Two-electron density-matrix bounds for NF⁻, (9e, 8o)

The bond length is set to 1.48 Å. H is the Coulomb Hamiltonian of 9 electrons in the 8 natural orbitals of a ²B₂ CASSCF/cc-pVDZ solution, with 4 inner orbitals (4 a₁) kept full. This finite model is defined by its integrals in double precision, and its lower bounds say nothing about the continuum.

Orbitals (C2v labels; main atomic weights; outer means beyond the valence shells):
1 (b₁): N 2pπ
2 (b₁), 3 (b₂): F 2pπ
4 (a₁): σ; F 2p 66%, N 2p 29%
5 (b₂): N 2pπ
6 (a₁): σ*; N 2p 63%, F 2p 22%
7 (a₁), 8 (a₂): outer F dδ

The determinant Φ with occupations |22221000⟩ and unpaired spins up lies at −153.7088 hartree. E is H's lowest doublet eigenvalue, in millihartree (mEh) from there, and −E will be called the correlation energy. How closely does each positivity condition bound E, and what does it forbid?

Energy bounds are rounded outwards (lower ones down, upper ones up). The gaps and percentages that follow come from the printed numbers, and are rounded down where marked ≥.

⟨H⟩ is linear in the one- and two-electron density matrices (the moments), so its minimum under conditions that every state obeys is a lower bound, here certified in interval arithmetic. The minimizing moments are called the optimum. With annihilators a, occupations n = a†a and their total N, ⟨B†B⟩ ≥ 0 for any linear combination B of monomials aa (D), a†a† (Q) or a†a (G). For aaa (T1) or a†aa (T2), the three-electron terms cancel in ⟨B†B + BB†⟩ ≥ 0. With S_z = S = 1/2, the sum rules are ⟨X(N↑ − 5)⟩ = ⟨X(N↓ − 4)⟩ = ⟨XS₊⟩ = 0 for X = 1 or a†a. They fix 10 ↑↑, 20 ↑↓ and 6 ↓↓ electron pairs, and 3, 12 and 6 hole pairs. The 804 distinct moments fill blocks of these sizes.
operators | A₁ | A₂ | B₁ | B₂
D, Q, ΔS_z = 0 | 18 | 14 | 16 | 16
D, Q, ΔS_z = ±1 | 5 | 7 | 8 | 8
G, ΔS_z = 0 | 36 | 28 | 32 | 32
G, ΔS_z = ±1 | 18 | 14 | 16 | 16
T1, ΔS_z = ±1/2 | 54 | 58 | 56 | 56
T1, ΔS_z = ±3/2 | 11 | 17 | 14 | 14
T2, ΔS_z = ±1/2 | 186 | 182 | 184 | 184
T2, ΔS_z = ±3/2 | 54 | 58 | 56 | 56

H couples Φ by V = 218 mEh to a function with occupations |22201200⟩ that lies Δ = 1461 above it, so those two alone reach about Δ/2 − √(V² + Δ²/4) = −32. Full CI (588 ²B₂ functions) gives a state Ψ with the leading weights |22221000⟩ 0.972, |22201200⟩ 0.020, |22112100⟩ 0.0041, |22211100⟩ 0.00085, |21121011⟩ 0.00081, |02221200⟩ 0.00047 and occupations 1.999, 1.997, 1.993, 1.955, 1.004, 0.047, 0.002, 0.002. Another doublet lies only about 2.3 mEh higher, so an optimum may resemble a mixture of states more than Ψ. Ψ proves E ≤ −56.5612 and is numerically exact, so a lower bound's gap to that is its own slack. Among cheaper upper bounds, CISD (78 functions) gives −55.06, CISDT (246 functions) gives −56.08 and CISDTQ (460 functions) gives −56.5557, with excitations counted by orbital occupations.

In the ladder, Pauli caps each spin orbital at one electron. An eigenvalue is the least value of a condition's mean square over B with coefficients of norm 1, and the last column has those below −10⁻⁵ of the next two conditions, at each optimum.
conditions | E ≥ | gap | gap over −E | seconds | eigenvalues
D | −5880 | 5823.4388 | 10296% | 0.6 | Q −3.4, G −16
D+Pauli | −5584 | 5527.4388 | 9772% | 0.6 | Q −1.0, G −6.3
DQ | −162.2 | 105.6388 | 187% | 0.9 | G −0.092, T1 −0.067
DG | −70.78 | 14.2188 | 25% | 1.1 | Q −0.036, T1 −0.035
DQG | −60.23 | 3.6688 | 6.5% | 1.2 | T1 −0.0031, T2 −0.0052
DQG+T1 | −57.799 | 1.2378 | 2.2% | 2.5 | T2 −0.00092
DQG+T2 | −56.5712 | 0.0100 | 0.018% | 15 | –
DQG+T1+T2 | −56.5712 | 0.0100 | 0.018% | 19 | –

D alone lets orbital 5 [N 2pπ] hold 4.17 electrons, and Pauli closes 5.1% of the D gap.

The D+Pauli optimum violates Q, for example on orbitals 1, 5 [N 2pπ]. For B = a†₁↑a†₅↑, B†B = (1−n₁↑)(1−n₅↑) = 1 − n₁↑ − n₅↑ + n₁↑n₅↑ has the rounded mean 0.000 in Ψ, but −0.925 in that optimum. In all, Q closes 98% of the D+Pauli gap. Imposing this inequality alone gives E ≥ −5524, or 1.1% of the gain from Q. All of Q on these 2 orbitals gives E ≥ −5253, or 6.1% of that gain.

The DQ optimum violates G, for example on orbitals 3 [F 2pπ], 4 [σ], 5 [N 2pπ] and 6 [σ*]. Take B₁ = a†₆↑a₄↑, B₂ = a†₅↓a₃↓ and B₃ = a†₄↓a₆↓.
rounded mean of | Ψ | DQ
B₁†B₁ = n₄↑(1−n₆↑) = n₄↑ − n₄↑n₆↑ | 0.976 | 0.959
B₂†B₂ = n₃↓(1−n₅↓) = n₃↓ − n₃↓n₅↓ | 0.994 | 0.696
B₃†B₃ = (1−n₄↓)n₆↓ = n₆↓ − n₄↓n₆↓ | 0.022 | 0.029
B₁†B₂ = a†₄↑a₆↑a†₅↓a₃↓ = −a†₄↑a†₅↓a₆↑a₃↓ | −0.006 | −0.004
B₁†B₃ = a†₄↑a₆↑a†₄↓a₆↓ = a†₄↑a†₄↓a₆↓a₆↑ | −0.138 | −0.193
B₂†B₃ = a†₃↓a₅↓a†₄↓a₆↓ = a†₃↓a†₄↓a₆↓a₅↓ | 0.040 | 0.140
For B = B₁ − B₂ + 4B₃, the last column gives ⟨B†B⟩ = 0.959 + 0.696 + 16×0.029 + 2×0.004 − 8×0.193 − 8×0.140 = −0.537, against 0.910 in Ψ. In all, G closes 97% of the DQ gap. Imposing this 3×3 block alone gives E ≥ −156.2, or 5.9% of the gain from G. All of G on these 4 orbitals gives E ≥ −151.6, or 10% of that gain.

The DG optimum violates Q, for example on orbitals 1 [N 2pπ], 2, 3 [F 2pπ] and 5 [N 2pπ]. Take B₁ = a†₁↓a†₅↓ and B₂ = a†₂↓a†₃↓.
rounded mean of | Ψ | DG
B₁†B₁ = (1−n₁↓)(1−n₅↓) = 1 − n₁↓ − n₅↓ + n₁↓n₅↓ | 0.001 | 0.012
B₂†B₂ = (1−n₂↓)(1−n₃↓) = 1 − n₂↓ − n₃↓ + n₂↓n₃↓ | 0.000 | 0.003
B₁†B₂ = a₅↓a₁↓a†₂↓a†₃↓ = a†₂↓a†₃↓a₅↓a₁↓ | 0.000 | 0.024
In the last column the cross term's size exceeds the Cauchy–Schwarz limit √(0.012×0.003) = 0.006. For B = B₁ − B₂, ⟨B†B⟩ = 0.012 + 0.003 − 2×0.024 = −0.033, against 0.001 in Ψ. In all, Q closes 74% of the DG gap. Imposing this 2×2 block alone gives E ≥ −70.49, or 2.7% of the gain from Q. All of Q on these 4 orbitals gives E ≥ −67.39, or 32% of that gain.

The DQG optimum violates T1, for example on orbitals 1 [N 2pπ], 3 [F 2pπ], 4 [σ], 5 [N 2pπ] and 6 [σ*]. Take B₁ = a₄↓a₃↓a₁↓ and B₂ = a₆↓a₅↓a₁↓ (braces are anticommutators).
rounded mean of | Ψ | DQG
{B₁†, B₁} = n₁↓n₃↓n₄↓ + (1−n₁↓)(1−n₃↓)(1−n₄↓) = 1 − n₁↓ − n₃↓ − n₄↓ + n₁↓n₃↓ + n₁↓n₄↓ + n₃↓n₄↓ | 0.9733 | 0.8666
{B₂†, B₂} = n₁↓n₅↓n₆↓ + (1−n₁↓)(1−n₅↓)(1−n₆↓) | 0.0022 | 0.0008
{B₁†, B₂} = [n₁↓ + (1−n₁↓)]a†₃↓a†₄↓a₆↓a₅↓ = a†₃↓a†₄↓a₆↓a₅↓ | 0.0401 | 0.0391
In the last column the cross term's size exceeds the Cauchy–Schwarz limit √(0.8666×0.0008) = 0.0263. For B = B₁ − 16B₂, ⟨B†B + BB†⟩ = 0.8666 + 256×0.0008 − 32×0.0391 = −0.1798, against 0.2533 in Ψ. In all, T1 closes 66% of the DQG gap. Imposing this 2×2 block alone gives E ≥ −60.21, or 0.8% of the gain from T1. All of T1 on these 5 orbitals gives E ≥ −60.12, or 4.5% of that gain.

The DQG optimum violates T2, for example on orbitals 1 [N 2pπ], 3 [F 2pπ], 4 [σ], 5 [N 2pπ] and 6 [σ*]. Take B₁ = a†₆↑a₃↓a₁↓ and B₂ = a†₄↑a₅↓a₁↓.
rounded mean of | Ψ | DQG
{B₁†, B₁} = n₁↓n₃↓(1−n₆↑) + (1−n₁↓)(1−n₃↓)n₆↑ = n₆↑ + n₁↓n₃↓ − n₁↓n₆↑ − n₃↓n₆↑ | 0.9729 | 0.8656
{B₂†, B₂} = n₁↓(1−n₄↑)n₅↓ + (1−n₁↓)n₄↑(1−n₅↓) | 0.0034 | 0.0014
{B₁†, B₂} = −[n₁↓ + (1−n₁↓)]a†₃↓a†₄↑a₆↑a₅↓ = −a†₃↓a†₄↑a₆↑a₅↓ | −0.0479 | −0.0431
In the last column the cross term's size exceeds the Cauchy–Schwarz limit √(0.8656×0.0014) = 0.0348. For B = B₁ + 15B₂, ⟨B†B + BB†⟩ = 0.8656 + 225×0.0014 − 30×0.0431 = −0.1124, against 0.3009 in Ψ. In all, T2 closes 99.7% of the DQG gap. Imposing this 2×2 block alone gives E ≥ −60.21, or 0.5% of the gain from T2. All of T2 on these 5 orbitals gives E ≥ −59.52, or 19% of that gain.

The DQG+T1 optimum violates T2, for example on orbitals 4 [σ], 5 [N 2pπ] and 6 [σ*]. Take B₁ = a†₅↑a₆↓a₅↓ and B₂ = a†₆↑a₆↓a₄↓.
rounded mean of | Ψ | DQG+T1
{B₁†, B₁} = (1−n₅↑)n₅↓n₆↓ + n₅↑(1−n₅↓)(1−n₆↓) = n₅↑ − n₅↑n₅↓ − n₅↑n₆↓ + n₅↓n₆↓ | 0.9739 | 0.9470
{B₂†, B₂} = n₄↓(1−n₆↑)n₆↓ + (1−n₄↓)n₆↑(1−n₆↓) | 0.0007 | 0.0002
{B₁†, B₂} = −[n₆↓ + (1−n₆↓)]a†₅↓a†₆↑a₅↑a₄↓ = −a†₅↓a†₆↑a₅↑a₄↓ | −0.0235 | −0.0227
In the last column the cross term's size exceeds the Cauchy–Schwarz limit √(0.9470×0.0002) = 0.0138. For B = B₁ + 28B₂, ⟨B†B + BB†⟩ = 0.9470 + 784×0.0002 − 56×0.0227 = −0.1674, against 0.2067 in Ψ. In all, T2 closes 99.2% of the DQG+T1 gap. Imposing this 2×2 block alone gives E ≥ −57.767, or 2.6% of the gain from T2. All of T2 on these 3 orbitals gives E ≥ −57.767, or 2.6% of that gain.

The optima's moments, here and above, are uncertified. In this selection, n with no arrow counts both spins.
rounded mean of | Ψ | DQG+T1+T2 | DQG+T1 | DQG | DQ
n₁ | 1.999 | 1.999 | 1.978 | 1.886 | 1.842
n₂ | 1.997 | 1.997 | 1.989 | 1.957 | 1.878
n₃ | 1.993 | 1.993 | 1.992 | 1.994 | 1.950
n₄ | 1.955 | 1.955 | 1.955 | 1.954 | 1.939
n₅ | 1.004 | 1.005 | 1.032 | 1.153 | 1.302
n₆ | 0.047 | 0.047 | 0.049 | 0.051 | 0.065
n₇, n₈ | 0.002 | 0.002 | 0.002 | 0.003 | 0.012
a†₆↑a†₆↓a₄↓a₄↑ | −0.138 | −0.138 | −0.139 | −0.138 | −0.193
a†₆↑a†₆↓a₁↓a₁↑ | −0.021 | −0.021 | −0.025 | −0.030 | −0.040
a†₇↑a†₇↓a₂↓a₂↑ | −0.016 | −0.016 | −0.018 | −0.019 | −0.069

So −56.5712 ≤ E ≤ −56.5612. CISD provably holds at least 55.06/60.23 ≥ 91.4% of the correlation energy by DQG, and 55.06/56.5712 ≥ 97.3% by DQG+T1+T2.